A sum of squares for free fermions on a graph of seven sites and eleven bonds

The c are fermion operators, and n = c†c. There are N particles. Enclose the lowest eigenvalue E₀ of
  H = −3n₁ − 2n₂ − 3n₅ − 2n₆ + (2c†₁c₂ + 2c†₁c₃ + c†₁c₄ − 2c†₂c₄ + 2c†₂c₅ − 2c†₃c₆ + 2c†₃c₇ + c†₄c₅ + c†₄c₆ + 2c†₅c₇ − 2c†₆c₇ + h.c.); N = 3

Bounds are rounded outwards (lower ones down, upper ones up). Unless stated otherwise, percentages come from the rounded numbers as printed.

The aim is to write the energy as a constant plus squares A†A, whose means cannot be negative. H is unchanged by complex conjugation and the site permutation (1 5)(3 7). Average the ground state over the group that these generate, and write ≃ between operators that then have equal means. Then H ≃ −6n₁ − 2n₂ − 2n₆ + 8c†₁c₂ + 8c†₁c₃ + 4c†₁c₄ − 4c†₂c₄ − 8c†₃c₆ + 4c†₃c₇ + 2c†₄c₆. Take
  A₁ = 2c₂ − 4c₄ − c₆
    A₁†A₁ = 4n₂ + 16n₄ + n₆ − (8c†₂c₄ + 2c†₂c₆ − 4c†₄c₆ + h.c.) ≃ 4n₂ + 16n₄ + n₆ − 16c†₂c₄ − 4c†₂c₆ + 8c†₄c₆
  A₂ = 3c₁ + 4c₂ + 3c₅
    A₂†A₂ = 9n₁ + 16n₂ + 9n₅ + (12c†₁c₂ + 9c†₁c₅ + 12c†₂c₅ + h.c.) ≃ 18n₁ + 16n₂ + 48c†₁c₂ + 18c†₁c₅
  A₃ = 4c₁ + 2c₂ + 11c₃ + 3c₅ − 8c₆ + 11c₇
    A₃†A₃ = 16n₁ + 4n₂ + 121n₃ + 9n₅ + 64n₆ + 121n₇ + (8c†₁c₂ + 44c†₁c₃ + 12c†₁c₅ − 32c†₁c₆ + 44c†₁c₇ + 22c†₂c₃ + 6c†₂c₅ − 16c†₂c₆ + 22c†₂c₇ + 33c†₃c₅ − 88c†₃c₆ + 121c†₃c₇ − 24c†₅c₆ + 33c†₅c₇ − 88c†₆c₇ + h.c.) ≃ 25n₁ + 4n₂ + 242n₃ + 64n₆ + 28c†₁c₂ + 154c†₁c₃ + 24c†₁c₅ − 112c†₁c₆ + 154c†₁c₇ + 88c†₂c₃ − 32c†₂c₆ − 352c†₃c₆ + 242c†₃c₇
  A₄ = c†₁ − 13c†₂ + 5c†₃ − 8c†₄ + 21c†₅ − 10c†₇
    A₄†A₄ = 800 − n₁ − 169n₂ − 25n₃ − 64n₄ − 441n₅ − 100n₇ + (13c†₁c₂ − 5c†₁c₃ + 8c†₁c₄ − 21c†₁c₅ + 10c†₁c₇ + 65c†₂c₃ − 104c†₂c₄ + 273c†₂c₅ − 130c†₂c₇ + 40c†₃c₄ − 105c†₃c₅ + 50c†₃c₇ + 168c†₄c₅ − 80c†₄c₇ + 210c†₅c₇ + h.c.) ≃ 800 − 442n₁ − 169n₂ − 125n₃ − 64n₄ + 572c†₁c₂ + 410c†₁c₃ + 352c†₁c₄ − 42c†₁c₅ − 190c†₁c₇ − 130c†₂c₃ − 208c†₂c₄ − 80c†₃c₄ + 100c†₃c₇
  A₅ = 2c†₁ + c†₂ − 3c†₃ + 2c†₄ − 7c†₆ − 2c†₇
    A₅†A₅ = 71 − 4n₁ − n₂ − 9n₃ − 4n₄ − 49n₆ − 4n₇ − (2c†₁c₂ − 6c†₁c₃ + 4c†₁c₄ − 14c†₁c₆ − 4c†₁c₇ − 3c†₂c₃ + 2c†₂c₄ − 7c†₂c₆ − 2c†₂c₇ − 6c†₃c₄ + 21c†₃c₆ + 6c†₃c₇ − 14c†₄c₆ − 4c†₄c₇ + 14c†₆c₇ + h.c.) ≃ 71 − 4n₁ − n₂ − 13n₃ − 4n₄ − 49n₆ − 4c†₁c₂ + 12c†₁c₃ − 8c†₁c₄ + 28c†₁c₆ + 8c†₁c₇ + 10c†₂c₃ − 4c†₂c₄ + 14c†₂c₆ + 20c†₃c₄ − 70c†₃c₆ − 12c†₃c₇ + 28c†₄c₆
  (Σn − 3) ≃ −3 + 2n₁ + n₂ + 2n₃ + n₄ + n₆, whose mean is 0
Let W = 6A₁†A₁ + A₂†A₂ + A₃†A₃ + A₄†A₄ + 4A₅†A₅ − 32(Σn − 3), and compare it with the energy term by term:
operator | coefficient in W | in 80H
c†₁c₂ | 48 + 28 + 572 + 4·(−4) = 632 | 640
c†₁c₃ | 154 + 410 + 4·12 = 612 | 640
c†₁c₄ | 352 + 4·(−8) = 320 | 320
c†₂c₄ | 6·(−16) − 208 + 4·(−4) = −320 | −320
c†₃c₆ | −352 + 4·(−70) = −632 | −640
c†₃c₇ | 242 + 100 + 4·(−12) = 294 | 320
c†₄c₆ | 6·8 + 4·28 = 160 | 160
n₁ | 18 + 25 − 442 + 4·(−4) − 32·2 = −479 | −480
n₂ | 6·4 + 16 + 4 − 169 + 4·(−1) − 32 = −161 | −160
n₆ | 6 + 64 + 4·(−49) − 32 = −158 | −160
c†₂c₆ | 6·(−4) − 32 + 4·14 = 0 | 0
n₄ | 6·16 − 64 + 4·(−4) − 32 = −16 | 0
c†₁c₅ | 18 + 24 − 42 = 0 | 0
c†₁c₆ | −112 + 4·28 = 0 | 0
c†₁c₇ | 154 − 190 + 4·8 = −4 | 0
c†₂c₃ | 88 − 130 + 4·10 = −2 | 0
n₃ | 242 − 125 + 4·(−13) − 32·2 = 1 | 0
c†₃c₄ | −80 + 4·20 = 0 | 0
1 | 800 + 4·71 − 32·(−3) = 1180 | 0
So 80H ≃ W − 1180 − n₁ + n₂ − n₃ + 16n₄ − 2n₆ + 8c†₁c₂ + 28c†₁c₃ + 4c†₁c₇ + 2c†₂c₃ − 8c†₃c₆ + 26c†₃c₇. As ⟨W⟩ ≥ 0 and products of n's have means in [0, 1] and the other terms in [−½, ½], E₀ ≥ (−1180 − 1 − 1 − 2 − 4 − 14 − 2 − 1 − 4 − 13)/80 = −15.275.

For an upper bound, take the product (unnormalized; a ket lists its sites' occupations, and its own creation operators stand in the order of those sites):
  2|100⟩ − 2|010⟩ − |001⟩ on sites 1, 2 and 4, with ⟨c†₁c₂⟩ = −4/9, ⟨c†₁c₄⟩ = −2/9, ⟨c†₂c₄⟩ = 2/9, ⟨n₁⟩ = ⟨n₂⟩ = 4/9
  3|1100⟩ − 2|1010⟩ − 2|1001⟩ − 5|0110⟩ − |0101⟩ − 3|0011⟩ on sites 3, 5, 6 and 7, with ⟨c†₃c₆⟩ = 21/52, ⟨c†₃c₇⟩ = −3/52, ⟨c†₅c₇⟩ = −21/52, ⟨c†₆c₇⟩ = 9/52, ⟨n₅⟩ = 35/52, ⟨n₆⟩ = 19/26
The blocks are created one after another. Between two of them, hopping has mean 0, and densities are independent. This gives 4·(−4/9) + 2·(−2/9) − 4·(2/9) − 4·(21/52) + 4·(−3/52) + 4·(−21/52) − 4·(9/52) = −850/117 from the hopping and −5·(4/9) − 3·(35/52) − 2·(19/26) = −2669/468 from the site terms. So ⟨H⟩ = −2023/156 ≤ −12.9679.

Hence −15.275 ≤ E₀ ≤ −12.9679, a gap of 32% of the energy that the trial state gains by hopping (7.265). Numerically (uncertified) E₀ ≈ −14.8799, so the upper bound has 83% of the slack. Of the unrounded lower bound's slack in the ground state, in shares rounded to add up, the squares in turn hold 1%, 4%, 2%, 1%, 3%, and the leftover terms 89%.